Seven quantum particles joined as a network of 9 bonds: bounds from springs

Seven distinguishable particles of mass 1 move in the three-dimensional continuum at zero total momentum. They are bonded along 12, 14, 15, 16, 23, 34, 36, 45, 47, and H = Σpᵢ²/2mᵢ + Σ_bonds v(r), with ħ = 1. Bound the ground-state energy E for v = −1/r and v = r⁴.

Bounds are rounded outwards (lower ones down, upper ones up), and the constants in their formulas in the safe direction. Percentages come from the printed numbers.

If the kinetic energy is at least Σap², with each p conjugate to its bond, then E is at least the sum of the lowest levels e(a) of ap² + v. The naive split divides each particle's 1/2m equally among its bonds. Any springs kr²/2 on the bonds give a split that wastes nothing: if their ground state has ⟨r²⟩ = (3/2)D on a bond, then a = kD²/2 and p = Σₗ⟨rₗ·r⟩pₗ/⟨r²⟩ (optimized Hall–Post). In the tables D, a and e are rounded down in turn, and sums count each bond of a row. For k = 1 the normal modes' z = ω² solve (z − 2)(z² − 6z + 7)(z³ − 10z² + 27z − 16) = 0, and are 0.8226, 1.586, 2, 3.322, 4.414, 5.856, so Σω = ΣD ≈ 9.924.
bonds | naive a | D | a
12, 16 | 1/8 + 1/4 = 3/8 | 1.10226 | 0.60748
14 | 1/8 + 1/8 = 1/4 | 0.95564 | 0.45662
15 | 1/8 + 1/4 = 3/8 | 1.07898 | 0.58209
23, 36 | 1/4 + 1/6 = 5/12 | 1.12592 | 0.63384
34 | 1/6 + 1/8 = 7/24 | 1.05072 | 0.55200
45 | 1/8 + 1/4 = 3/8 | 1.07898 | 0.58209
47 | 1/8 + 1/2 = 5/8 | 1.30314 | 0.84908

For v = −1/r, scaling gives e(a) = −0.25/a. The best springs obey k ∝ 1/D^(3/2), solved by iteration (0.05 s) and rounded.
bond | naive e | e at k = 1 | tuned k | D | a | e
12 (×2) | −0.6667 | −0.4116 | 0.71 | 1.3008 | 0.6006 | −0.4163
14 | −1.0000 | −0.5476 | 1 | 1.0331 | 0.5336 | −0.4686
15 | −0.6667 | −0.4295 | 0.8 | 1.1988 | 0.5748 | −0.4350
23 (×2) | −0.6000 | −0.3945 | 0.66 | 1.3594 | 0.6098 | −0.4100
34 | −0.8572 | −0.4529 | 0.8 | 1.2002 | 0.5761 | −0.4340
45 | −0.6667 | −0.4295 | 0.79 | 1.2092 | 0.5775 | −0.4330
47 | −0.4000 | −0.2945 | 0.31 | 2.2484 | 0.7835 | −0.3191
Summing over bonds gives E ≥ −6.1240 (naive), −3.7662 (k = 1) and −3.7423 (tuned k). Parabolas α + 0.0723 kr²/2 that touch v lie above it, so envelope theory gives Σα + (3/2)Σω ≤ −4.9887 + 12.3695 × √0.0723, and E ≤ −1.6627. A Gaussian with variances sD has ⟨H⟩ ≤ 3.0924/s − 6.2674/√s, so E ≤ −3.1755 at s = 0.974. Write it as exp(−ρ²/4s). Any function of this hyperradius ρ sees at most −0.68720∇² − 25.464/ρ in 18 dimensions, the operator that reproduces those terms, so E ≤ −3.2649.
Thus −3.7423 ≤ E ≤ −3.2649. Relative to the best upper bound, the three splits fall short by 88%, 15% and 15%, and the envelope misses by 49%. Tuning the springs closes 5% of the gap left at k = 1.

For v = r⁴, scaling gives e(a) ≥ 3.79967 a^(2/3). The best springs obey k ∝ D, solved by iteration (0.06 s) and rounded.
bond | naive e | e at k = 1 | tuned k | D | a | e
12 (×2) | 1.975 | 2.72542 | 0.89 | 1.17011 | 0.60927 | 2.73077
14 | 1.507 | 2.25311 | 0.79 | 1.04183 | 0.42873 | 2.16040
15 | 1.975 | 2.64894 | 0.88 | 1.15610 | 0.58808 | 2.66708
23 (×2) | 2.119 | 2.80370 | 0.91 | 1.18672 | 0.64077 | 2.82410
34 | 1.671 | 2.55685 | 0.86 | 1.12742 | 0.54656 | 2.54002
45 | 1.975 | 2.64894 | 0.88 | 1.15492 | 0.58688 | 2.66345
47 | 2.777 | 3.40704 | 1 | 1.31131 | 0.85976 | 3.43555
Summing over bonds gives E ≥ 18.093 (naive), 24.57312 (k = 1) and 24.57624 (tuned k). Parabolas α + 3.96 kr²/2 that touch v lie below it, so envelope theory gives Σα + (3/2)Σω ≥ −7.011 + 14.070 × √3.96, and E ≥ 20.987. A Gaussian with variances sD has ⟨H⟩ ≤ 3.5177/s + 184.53 s², so E ≤ 24.887 at s = 0.212. Functions of its hyperradius see at most −0.78172∇² + 0.51259 ρ⁴ in 18 dimensions, so E ≤ 24.805.
Thus 24.57624 ≤ E ≤ 24.805. Relative to the best upper bound, the three splits fall short by 27%, 0.93% and 0.92%, and the envelope misses by 15%. Tuning the springs closes 1% of the gap left at k = 1.